Delsarte–Yudin bounds for 35 particles on the sphere S³ with the soft-core repulsion 1/(1 + (r/0.8)⁶)

N = 35 classical particles lie on the unit sphere in ℝ⁴, and r is the chord between two. The energy E sums 1/(1 + (r/0.8)⁶) over all 595 pairs, and E₀ is its minimum. Particles may coincide.

Bounds are rounded outwards (lower ones down, upper ones up). Gaps and the slack on the trial come from the printed bounds.

Write 1/(1 + (r/0.8)⁶) as f(t), with t = x·y = 1 − r²/2. The zonal polynomials of S³ are P₁ = t, P₂ = (4t² − 1)/3, P₃ = 2t³ − t, P₄ = (16t⁴ − 12t² + 1)/5, P₅ = (16t⁵ − 16t³ + 3t)/3, … By the addition theorem, each structure factor S_k = 1 + (2/35) Σ_pairs P_k(t) is a sum of squares. For h = Σ c_k P_k,
E = 612.5 c₀ − 17.5 h(1) + Σ_pairs (f − h) + 17.5 Σ_(k≥1) c_k S_k,
so E₀ ≥ 612.5 c₀ − 17.5 h(1) if h ≤ f and c₁, c₂, … ≥ 0. Numerically f = 0.145 + 0.368 P₁ + 0.422 P₂ + 0.285 P₃ + 0.0751 P₄ − 0.0826 P₅ − 0.137 P₆ − 0.108 P₇ + … The negative P₅ term rules out h = f.

Linear programs find h, and interval arithmetic proves h ≤ f. The dual optimum (uncertified) gives a particle w partners at each contact point t, and its first negative S_k shows the least degree worth trying next.
degree | t (w) with w ≥ 0.01 | f(t) | lower bound | next S_k ≤ −0.002 (k ≤ 20) | seconds
1 | −0.029 (34) | 0.029 | 17.3 | S₂ = −10 | 0.02
2 | −1 (6.6), 0.205 (27.4) | 0.004, 0.061 | 29.7 | S₃ = −11 | 0.03
3 | −0.527 (16.3), 0.427 (17.7) | 0.009, 0.148 | 48.62 | S₄ = −4.9 | 0.03
4 | −1 (1.5), −0.447 (14.9), 0.373 (16.6), 1 (1) | 0.004, 0.011, 0.117, 1 | 53.89 | S₇ = −0.84 | 0.03
7 | −0.975 (1.7), −0.434 (14.9), 0.378 (16.4), 1 (0.94) | 0.004, 0.011, 0.12, 1 | 53.94 | S₈ = −0.27 | 0.03
9 | −1 (1.3), −0.874 (0.59), −0.427 (14.9), 0.384 (16.3), 1 (0.91) | 0.004, 0.005, 0.011, 0.123, 1 | 53.96 | S₁₃ = −0.17 | 0.04
13 | −0.997 (1.4), −0.859 (0.51), −0.426 (14.9), 0.384 (16.3), 1 (0.91) | 0.004, 0.005, 0.011, 0.123, 1 | 53.96 | – | 0.06

The best of 300 descents puts the particles on 19 sites, to within r = 0.02: 16 sites holding 2 and 3 sites holding 1. Between sites t runs from −0.998 to 0.512. Its S_k start 0.0025, 0.0046, 0.058, 0.31, 1.5, 6.4, 0.85. Its verified energy gives 53.96 ≤ E₀ ≤ 55.38. Random positions average 85.98, so the correlation energy (the amount that the upper bound saves) is 30.60. Relative to the correlation energy, the gap is 124% at degree 1, 84% at 2, 22% at 3, 4.9% at 4, 4.7% at 7, 4.6% at 9 and 4.6% at 13.

A short certificate is exactly
h = 0.11653 + 0.2906 P₁ + 0.3173 P₂ + 0.2073 P₃ + 0.0681 P₄,
with h ≤ f proved on 22 subintervals. It has h(1) = 0.99983 against f(1) = 1, so E₀ ≥ 53.87. Its slack on the trial is 1.51. From unrounded values, the S_k supply 40.9% of that, including S₃ (14.0%) and S₄ (24.4%). The table shares out the rest, assigning the trial's pairs to the nearest local minimum of f − h.
t | P₁, P₂, P₃, P₄ | f | h | pairs | share of slack
−1 | −1, 1, −1, 1 | 0.00408 | 0.00403 | 30 | 4.0%
−0.448 | −0.448, −0.066, 0.268, −0.153 | 0.01068 | 0.01067 | 273 | 19.4%
0.373 | 0.373, −0.148, −0.269, −0.072 | 0.11734 | 0.11731 | 276 | 35.5%
1 | 1, 1, 1, 1 | 1.00000 | 0.99983 | 16 | 0.2%

The same h gives E₀ ≥ 0.058265N² − 0.499915N for every N.
N | lower | trial's sites × occupancy | upper
33 | 46.95 | 15×2 + 3×1 | 48.34
34 | 50.35 | 15×2 + 4×1 | 51.86
35 | 53.87 | 16×2 + 3×1 | 55.38
36 | 57.51 | 16×2 + 4×1 | 59.10
37 | 61.26 | 18×2 + 1×1 | 62.79

Must particles come close? If all pairs have r ≥ r₀, h ≤ f is only needed there, and degree 20 gives E ≥ 54.19 for r₀ = 0.1, E ≥ 54.94 for r₀ = 0.2 and E ≥ 56.37 for r₀ = 0.3. The last exceeds the upper bound, so every ground state has a pair with r < 0.3.